Lower bounds from smaller clusters, for charges (−1, −1, +2, +1, −1) of masses (10, 1.5, 1, 1, 1)

Five point charges move in continuous three-dimensional space, with H = Σ pᵢ²/2mᵢ + Σᵢ<ⱼ qᵢqⱼ/rᵢⱼ and ħ = 1. Particles 1 to 5 have charges −1, −1, +2, +1, −1 and masses 10, 1.5, 1, 1, 1. E is the bottom of the spectrum, at zero total momentum. Labels such as 13 name groups of particles. Bound E by splitting H.

Bounds are rounded outwards (lower ones down, upper ones up). Gaps, and percentages of them, come from the printed numbers.

If H is split into pieces, E is at least the sum of their ground energies. An attraction −g/r with kinetic energy νk²/2, where the momentum k is conjugate to the separation, has the ground energy −g²/(2ν). An isolated pair has ν = 1/mᵢ + 1/mⱼ:
attracting pairs | g | ν | energy alone
13 | 2 | 1.1 | −20/11
14 | 1 | 1.1 | −5/11
23 | 2 | 5/3 | −1.2
24 | 1 | 5/3 | −0.3
35 | 2 | 2 | −1
45 | 1 | 2 | −0.25

Drop the repulsions (12, 15, 25, 34) and divide each particle's kinetic energy equally among its attractions. Rounded down, the pairs get ν₁₃ = ν₁₄ = 0.3833; ν₂₃ = ν₂₄ = 2/3; ν₃₅ = ν₄₅ = 5/6, so E ≥ −½[4/0.3833 + 1/0.3833 + 4/(2/3) + 1/(2/3) + 4/(5/6) + 1/(5/6)] ≥ −13.2724. Better, particle 1 gives 0.59 to 13 and 0.41 to 14; 2 gives 0.92 to 23 and 0.08 to 24; 3 gives 0.78 to 13 and 0.22 to 23; 4 gives 0.38 to 14, 0.37 to 24 and 0.25 to 45; 5 gives 0.84 to 35 and 0.16 to 45. Then ν₁₃ = 0.839; ν₁₄ = 0.421; ν₂₃ = 5/6; ν₂₄ = 0.4233; ν₃₅ = 0.84; ν₄₅ = 0.41, and E ≥ −½[4/0.839 + 1/0.421 + 4/(5/6) + 1/0.4233 + 4/0.84 + 1/0.41] ≥ −10.7531.

At zero total momentum p₁ can be eliminated, and any combination Σcₙpₙ with cⱼ − cᵢ = 1 (and c₁ = 0) is conjugate to the separation of i and j. A semidefinite program picks
k₁₃ = 0.378p₂ + p₃ + 0.194p₄ + 0.37p₅, ν₁₃ = 0.86
k₁₄ = 0.197p₂ + 0.096p₃ + p₄ + 0.21p₅, ν₁₄ = 0.613
k₂₃ = −0.655p₂ + 0.345p₃ − 0.114p₄ + 0.017p₅, ν₂₃ = 1.154
k₂₄ = −0.415p₂ − 0.066p₃ + 0.585p₄ + 0.031p₅, ν₂₄ = 0.718
k₃₅ = −0.016p₂ − 0.259p₃ + 0.095p₄ + 0.741p₅, ν₃₅ = 1.343
k₄₅ = −0.018p₂ + 0.052p₃ − 0.478p₄ + 0.522p₅, ν₄₅ = 0.787
To three decimals, Σνk² is 0.766p₂² + 1.098p₃² + 1.098p₄² + 1.098p₅² + 0.201p₂·p₃ + 0.201p₂·p₄ + 0.2p₂·p₅ + 0.2p₃·p₄ + 0.199p₃·p₅ + 0.199p₄·p₅, and twice the kinetic energy is 0.767p₂² + 1.1p₃² + 1.1p₄² + 1.1p₅² + 0.2p₂·p₃ + 0.2p₂·p₄ + 0.2p₂·p₅ + 0.2p₃·p₄ + 0.2p₃·p₅ + 0.2p₄·p₅. Unrounded, the latter minus the former is positive semidefinite. So E ≥ −½[4/0.86 + 1/0.613 + 4/1.154 + 1/0.718 + 4/1.343 + 1/0.787] ≥ −7.6953.

A triple can also keep part of a repulsion. Each takes a positive part of the kinetic form, which fixes its three ν (rounded here, with their shares of the isolated values; the rest of each is spent in triples that lack that pair). Its energy is at least inf (hφ)/φ for its Hamiltonian h and any φ > 0 (Barta). Here log φ is a polynomial of 255 terms in compactified distances, and Bernstein expansions verify the infimum. With optimized shares:
134: potential −0.6/r₁₃ − 0.97/r₁₄ + 0.82/r₃₄, with ν₁₃ = 0.2852 (26%), ν₁₄ = 0.6969 (63%), ν₃₄ = 0.5139 (26%). Its pair 14 alone would have −0.6751, and the triple is above −0.68067.
234: potential −0.5/r₂₃ − 0.65/r₂₄ + 0.66/r₃₄, with ν₂₃ = 0.4120 (25%), ν₂₄ = 0.6552 (39%), ν₃₄ = 0.0507 (2.5%). Its pair 24 alone would have −0.3224, and the triple is above −0.32457.
123: potential −0.74/r₁₃ − 1.04/r₂₃ + 1/r₁₂, with ν₁₃ = 0.4023 (37%), ν₂₃ = 0.7318 (44%), ν₁₂ = 0.0845 (11%). Its pair 23 alone would have −0.7390, and the triple is above −0.74343.
135: potential −0.66/r₁₃ − 1.06/r₃₅ + 0.97/r₁₅, with ν₁₃ = 0.3624 (33%), ν₃₅ = 0.8645 (43%), ν₁₅ = 0.1705 (16%). Its pair 35 alone would have −0.6499, and the triple is above −0.65500.
235: potential −0.46/r₂₃ − 0.52/r₃₅ + 0.55/r₂₅, with ν₂₃ = 0.3357 (20%), ν₃₅ = 0.4255 (21%), ν₂₅ = 0.1198 (7.2%). Its pair 35 alone would have −0.3177, and the triple is above −0.32107.
145: potential −0.03/r₁₄ − 0.03/r₄₅ + 0.03/r₁₅, with ν₁₄ = 0.03168 (2.9%), ν₄₅ = 0.03947 (2.0%), ν₁₅ = 0.00135 (0.12%). Its pair 14 alone would have −0.01420, and the triple is above −0.01518.
245: potential −0.35/r₂₄ − 0.42/r₄₅ + 0.45/r₂₅, with ν₂₄ = 0.3848 (23%), ν₄₅ = 0.5257 (26%), ν₂₅ = 0.0175 (1.1%). Its pair 45 alone would have −0.1678, and the triple is above −0.16887.
345: potential −0.42/r₃₅ − 0.55/r₄₅ + 0.52/r₃₄, with ν₃₅ = 0.4785 (24%), ν₄₅ = 0.7017 (35%), ν₃₄ = 0.0340 (1.7%). Its pair 45 alone would have −0.2155, and the triple is above −0.21936.
No attraction goes to 124. So E ≥ −0.68067 − 0.32457 − 0.74343 − 0.65500 − 0.32107 − 0.01518 − 0.16887 − 0.21936 ≥ −3.1282.

From above, 300 correlated Gaussians give E ≤ −2.6447, in ball arithmetic. Relative to that energy:
pieces | E ≥ | gap | seconds
pairs, equal shares | −13.2724 | 402% | –
pairs, tuned shares | −10.7531 | 307% | –
pairs, mixed momenta | −7.6953 | 191% | 0.04
triples | −3.1282 | 18% | 180
Thus −3.1282 ≤ E ≤ −2.6447, from the row for triples. Triples close 90% of the gap that pairs leave.

The rest is uncertified. The triples' own trial energies add up to −3.1055, so up to about 4.7% of their gap comes from bounding them, and the rest from the splitting. With the repulsions dropped, the best triples would give about −7.44. In the Gaussian state the repulsion is 0.770 (12), 0.454 (15), 0.360 (25) and 0.730 (34), or 46% of the pairs' gap of 5.0506. Each triple's mean in that state exceeds its bound. The last column is the loss, relative to |E|, of the best splitting without that triple and its copies.
triple | mean | excess, over all copies | loss without it
134 | −0.60847 | 0.07220 | 13%
234 | −0.26946 | 0.05511 | 9.0%
123 | −0.65844 | 0.08499 | 31%
135 | −0.59422 | 0.06078 | 22%
235 | −0.24977 | 0.07130 | 7.5%
145 | −0.00674 | 0.00844 | under 0.5%
245 | −0.09564 | 0.07323 | 3.4%
345 | −0.16200 | 0.05736 | 6.4%

The relaxations' optimal ⟨1/r⟩, beside the Gaussian state's:
pairs | coupling | pairs' optimum | triples' optimum | Gaussians
12 | +1 | dropped | 0.51 | 0.770
13 | −2 | 2.33 | 1.4 | 1.76
14 | −1 | 1.63 | 0.82 | 0.398
15 | +1 | dropped | 0.40 | 0.454
23 | −2 | 1.73 | 0.91 | 0.906
24 | −1 | 1.39 | 0.64 | 0.418
25 | +1 | dropped | 0.29 | 0.360
34 | +2 | dropped | 0.35 | 0.365
35 | −2 | 1.49 | 0.73 | 0.491
45 | −1 | 1.27 | 0.57 | 0.478